A moment bootstrap for the spinless t–V model on the biphenylene network at n = 5/12

Spinless fermions move on an infinite two-dimensional lattice with sites A, B, C, D, E and F in each cell. Each cell's bonds, with the far end's cell offset in brackets, are of four types:
  α (in hexagons): A–B, A–F, C–D, D–E
  β (in hexagons): B–C, E–F
  γ (between hexagons): D–A(1,0)
  δ (between hexagons): B–F(0,1), C–E(0,1)
Each site has three bonds.

  H = Σ_bonds [−t T_ij + V n_i n_j],

with T_ij = c†_i c_j + h.c. and n_i = c†_i c_i. Here t = 1 and V = −0.5. There are n = 5/12 fermions per site, or 5/2 per cell, and e is the ground-state energy per site. Which families of operators raise the lower bound on e most?

Bounds on e are rounded outwards (lower ones down, upper ones up), and a tiny safety margin can shift even round values. Gaps and percentages come from the rounded bounds.

For any operators O_a, the matrix ⟨O_a† O_b⟩ is positive semidefinite. The expectation values (moments) of a ground state averaged over the symmetries of H obey this. So the least energy of all symmetric moments that do, and that have the given density, is a lower bound, which a sum of squares certifies. Sites are named by position, so B10 is site B of cell (1,0). The equations of motion
  [c(A10), H] = −[c(D00) + c(B10) + c(F10)] − 0.5 [n(D00) + n(B10) + n(F10)] c(A10),
  [c(B00), H] = −[c(A00) + c(C00) + c(F01)] − 0.5 [n(A00) + n(C00) + n(F01)] c(B00)
suggest which O to try.

Positive density matrices on single bonds, kept throughout, give e ≥ −1.25001. At that optimum the amplitudes g = ⟨c†_i c_j⟩ around site A have Σg² = 3 × 0.4167² ≈ 0.521, above Pauli's limit ⟨n⟩(1 − ⟨n⟩) = 0.417 × 0.583 ≈ 0.243. Operators are taken from windows: those of radius 0 to 3, counted in bonds, around the sites D00 A10 hold 2, 6, 14 and 24 sites. Taking as O every c_i and c†_i in the largest window gives −0.87125. With windows of radius 0, 1, 2 and 3 this bound is −1.25001, −1.12477, −0.91758 and −0.87125.

Upper bounds come from trial states. Uncorrelated sites, filled at random, have energy −25/192. A Hartree–Fock state with about equal densities on equivalent sites gives e ≤ −0.81081. Separate strips holding 17/18 of the bonds, in matrix-product states of bond dimension 20, give e ≤ −0.77438. A gap is the distance from a lower bound to −0.81081, relative to the energy −25/192 + 0.81081 ≈ 0.68060 gained over the uncorrelated sites.

Each round now tries every remaining family and keeps the best. One-site operators fill the window of radius 3, and the others that of radius 2, which has 13 bonds. Here a pair i, j is a bond; a triple i, j, k is any three connected sites; l is two bonds from i; ñ_i = n_i − ½. Adjoints are included. The 5-site ρ is the density matrix of the sites B00 C00 D00 E01 A10 and A00 B00 C00 E00 F00. A ground state also has ⟨[H, O]⟩ = 0, which is tried for number-conserving O of low degree whose equation needs no new moments. Trials above a size limit were skipped. Each entry is the rise of the rounded lower bound, in percent of the distance 0.06044 from −0.87125 to the upper bound, and 0 stands for anything under 0.05.
family | new moments at first | round 1 | round 2 | round 3 | round 4
{n_i, c†_i c_j} | 157 | 2.6 | 0.4 | 0 | 0
c_i c_j | 24 | 0 | 0 | 0 | 0
ñ_i c_j | 198 | 42.4 | kept | kept | kept
ñ_i ñ_j | 24 | 0 | 0 | 0 | 0
c†_i c_j c_k | 549 | 7.0 | 8.2 | kept | kept
ñ_i ñ_j c_k | 633 | 0.1 | 6.8 | not tried | not tried
c_i c_j c_k | 87 | 0 | 0 | 0 | 0
c†_i c_l | 102 | 0 | 0 | 0 | 0
ñ_i c_l | 365 | 0 | 7.6 | not tried | not tried
5-site ρ | 181 | 15.4 | 3.1 | 0.2 | kept
⟨[H, O]⟩ = 0 | 0 | no equations | 0.1 | 0.2 | 0.6
Once ñ_i c_j is in, the gain from ñ_i c_l grows from 0% to 7.6%. Once ñ_i c_j is in, the gain from ñ_i ñ_j c_k grows from 0.1% to 6.8%. Most of what 5-site ρ offered in round 1 is also supplied by ñ_i c_j. Most of what 5-site ρ offered in round 2 is also supplied by c†_i c_j c_k.

In the ladder each row adds to those above it. The last columns are some uncertified means at one optimum. Sums and limits use their unrounded values.
added | moments | largest matrix | seconds for this solve alone | lower bound | gap | T_ij on α | n_i n_j on α | T_ij on β | T_ij on γ | T_ij on δ | Σg² | Pauli's limit
bonds only | 10 | 2 | <0.1 | −1.25001 | 65% | 0.833 | 0.000 | 0.833 | 0.833 | 0.833 | 0.521 | 0.243
c_i | 61 | 24 | <0.1 | −0.87125 | 8.9% | 0.567 | 0.140 | 0.422 | 0.436 | 0.461 | 0.209 | 0.247
ñ_i c_j | 259 | 50 | <0.1 | −0.84564 | 5.1% | 0.540 | 0.135 | 0.439 | 0.457 | 0.459 | 0.198 | 0.248
c†_i c_j c_k | 998 | 104 | 1 | −0.84070 | 4.4% | 0.545 | 0.127 | 0.438 | 0.454 | 0.458 | 0.200 | 0.248
5-site ρ | 1069 | 104 | 2 | −0.84058 | 4.4% | 0.545 | 0.127 | 0.437 | 0.455 | 0.458 | 0.201 | 0.248
⟨[H, O]⟩ = 0 | 1069 | 104 | 2 | −0.84024 | 4.3% | 0.544 | 0.126 | 0.440 | 0.467 | 0.454 | 0.203 | 0.248

From the bound −0.84024 after round 4, leaving out c_i costs 0.05921; ñ_i c_j costs 0.00983; c†_i c_j c_k costs 0.00351; 5-site ρ costs 0.00035; ⟨[H, O]⟩ = 0 costs 0.00034.

The gap 0.02943 of the best bound splits among the terms of H by the difference of their uncertified means:
term | coefficient per site | mean in the bound | in the best trial state | part of the gap
T_ij on α bonds | −2/3 | 0.544 | 0.541 | 0.002
n_i n_j on α bonds | −1/3 | 0.126 | 0.108 | 0.006
T_ij on β bonds | −1/3 | 0.440 | 0.437 | 0.001
n_i n_j on β bonds | −1/6 | 0.137 | 0.110 | 0.005
T_ij on γ bonds | −1/6 | 0.467 | 0.447 | 0.003
n_i n_j on γ bonds | −1/12 | 0.173 | 0.156 | 0.001
T_ij on δ bonds | −1/3 | 0.454 | 0.432 | 0.007
n_i n_j on δ bonds | −1/6 | 0.134 | 0.112 | 0.004

Result: −0.84024 ≤ e ≤ −0.81081, a gap of 4.3%.